A pentagon in the magnetic field B = 1.5

The vertices are (0, 0), (2, 0), (5, 3), (1, 5) and (0, 1). Bound the lowest eigenvalue λ₁ of the continuum (−i∇ − A)², with curl A = B and hard walls.

Bounds, including that on |A|, are rounded outwards (lower ones down, upper ones up). Percentages come from the printed bounds.

The flux is 1.5×14.5/2π = 3.46 quanta. Take A = B(0.1x − 0.5y + 1.2, 0.5x − 0.1y − 0.8).

corner | A/B | squared
(0, 0) | (1.2, −0.8) | 2.08
(2, 0) | (1.4, 0.2) | 2
(5, 3) | (0.2, 1.4) | 2
(1, 5) | (−1.2, −0.8) | 2.08
(0, 1) | (0.7, −0.9) | 1.3

So |A| ≤ 1.45B, and by the triangle inequality no √λₙ moves faster than 1.45 per unit of B. If the bound so carried for level n exceeds Ritz value n − 1, Lehmann–Goerisch restores tight lower bounds below n. Each step thus spends at least one level. At B = 0, where Lehmann–Goerisch starts the chain from Liu's bound on a higher level, 1.4773 ≤ λ₁ ≤ 1.4774. Each row carries one bound to the next field, checks it against the Ritz value below it, and encloses λ₁ there.

at the old B | new B | carried bound | Ritz | λ₁
λ₂₆ ≥ 26.76 | 0.01 | (√26.76 − 0.0145)² ≥ 26.61 | λ₂₅ ≤ 26.11 | 1.477 to 1.478
λ₂₄ ≥ 25.39 | 0.02 | (√25.39 − 0.0145)² ≥ 25.24 | λ₂₃ ≤ 24.66 | 1.477 to 1.478
λ₂₂ ≥ 24.05 | 0.03 | (√24.05 − 0.0145)² ≥ 23.90 | λ₂₁ ≤ 23.39 | 1.477 to 1.478
λ₂₁ ≥ 23.14 | 0.11 | (√23.14 − 0.116)² ≥ 22.03 | λ₂₀ ≤ 21.70 | 1.479 to 1.480
λ₂₀ ≥ 21.51 | 0.13 | (√21.51 − 0.029)² ≥ 21.24 | λ₁₉ ≤ 20.90 | 1.480 to 1.481
λ₁₉ ≥ 20.73 | 0.24 | (√20.73 − 0.1595)² ≥ 19.30 | λ₁₈ ≤ 19.13 | 1.489 to 1.490
λ₁₈ ≥ 18.96 | 0.25 | (√18.96 − 0.0145)² ≥ 18.83 | λ₁₇ ≤ 18.61 | 1.490 to 1.491
λ₁₇ ≥ 18.50 | 0.26 | (√18.50 − 0.0145)² ≥ 18.37 | λ₁₆ ≤ 18.17 | 1.491 to 1.492
λ₁₆ ≥ 18.00 | 0.34 | (√18.00 − 0.116)² ≥ 17.02 | λ₁₅ ≤ 16.96 | 1.501 to 1.502
λ₁₅ ≥ 16.78 | 0.38 | (√16.78 − 0.058)² ≥ 16.30 | λ₁₄ ≤ 16.09 | 1.508 to 1.509
λ₁₄ ≥ 15.99 | 0.48 | (√15.99 − 0.145)² ≥ 14.85 | λ₁₃ ≤ 14.74 | 1.526 to 1.527
λ₁₃ ≥ 14.65 | 0.57 | (√14.65 − 0.1305)² ≥ 13.66 | λ₁₂ ≤ 13.54 | 1.546 to 1.547
λ₁₂ ≥ 13.47 | 0.61 | (√13.47 − 0.058)² ≥ 13.04 | λ₁₁ ≤ 12.91 | 1.556 to 1.557
λ₁₁ ≥ 12.88 | 0.73 | (√12.88 − 0.174)² ≥ 11.66 | λ₁₀ ≤ 11.59 | 1.589 to 1.590
λ₁₀ ≥ 11.50 | 0.78 | (√11.50 − 0.0725)² ≥ 11.01 | λ₉ ≤ 10.96 | 1.605 to 1.606
λ₉ ≥ 10.91 | 0.9 | (√10.91 − 0.174)² ≥ 9.790 | λ₈ ≤ 9.664 | 1.647 to 1.648
λ₈ ≥ 9.650 | 1.03 | (√9.650 − 0.1885)² ≥ 8.514 | λ₇ ≤ 8.412 | 1.698 to 1.699
λ₇ ≥ 8.399 | 1.1 | (√8.399 − 0.1015)² ≥ 7.820 | λ₆ ≤ 7.753 | 1.728 to 1.729
λ₆ ≥ 7.732 | 1.29 | (√7.732 − 0.2755)² ≥ 6.275 | λ₅ ≤ 6.246 | 1.819 to 1.820
λ₅ ≥ 6.236 | 1.38 | (√6.236 − 0.1305)² ≥ 5.601 | λ₄ ≤ 5.572 | 1.867 to 1.868
λ₄ ≥ 5.556 | 1.5 | (√5.556 − 0.174)² ≥ 4.765 | λ₃ ≤ 4.083 | 1.93458 to 1.93460

After 21 steps with 551 quintic functions (6.5 s), 1.93458 ≤ λ₁ ≤ 1.93460, a width of 0.0044% of the magnetic shift, which is about 1.93460 − 1.4773 = 0.4573. Also 2.831 ≤ λ₂ ≤ 2.832 and 4.082 ≤ λ₃ ≤ 4.083. The Landau bound λ₁ ≥ B reaches 78% of λ₁, and the diamagnetic bound, which is the field-free 1.4773, reaches 76%. Uncertified, the field-free state has the position covariance C ≈ [0.432, 0.104; 0.104, 0.527], so its shift B² det C/tr C ≈ 0.509 in the best linear gauge is 1.11 times the true one.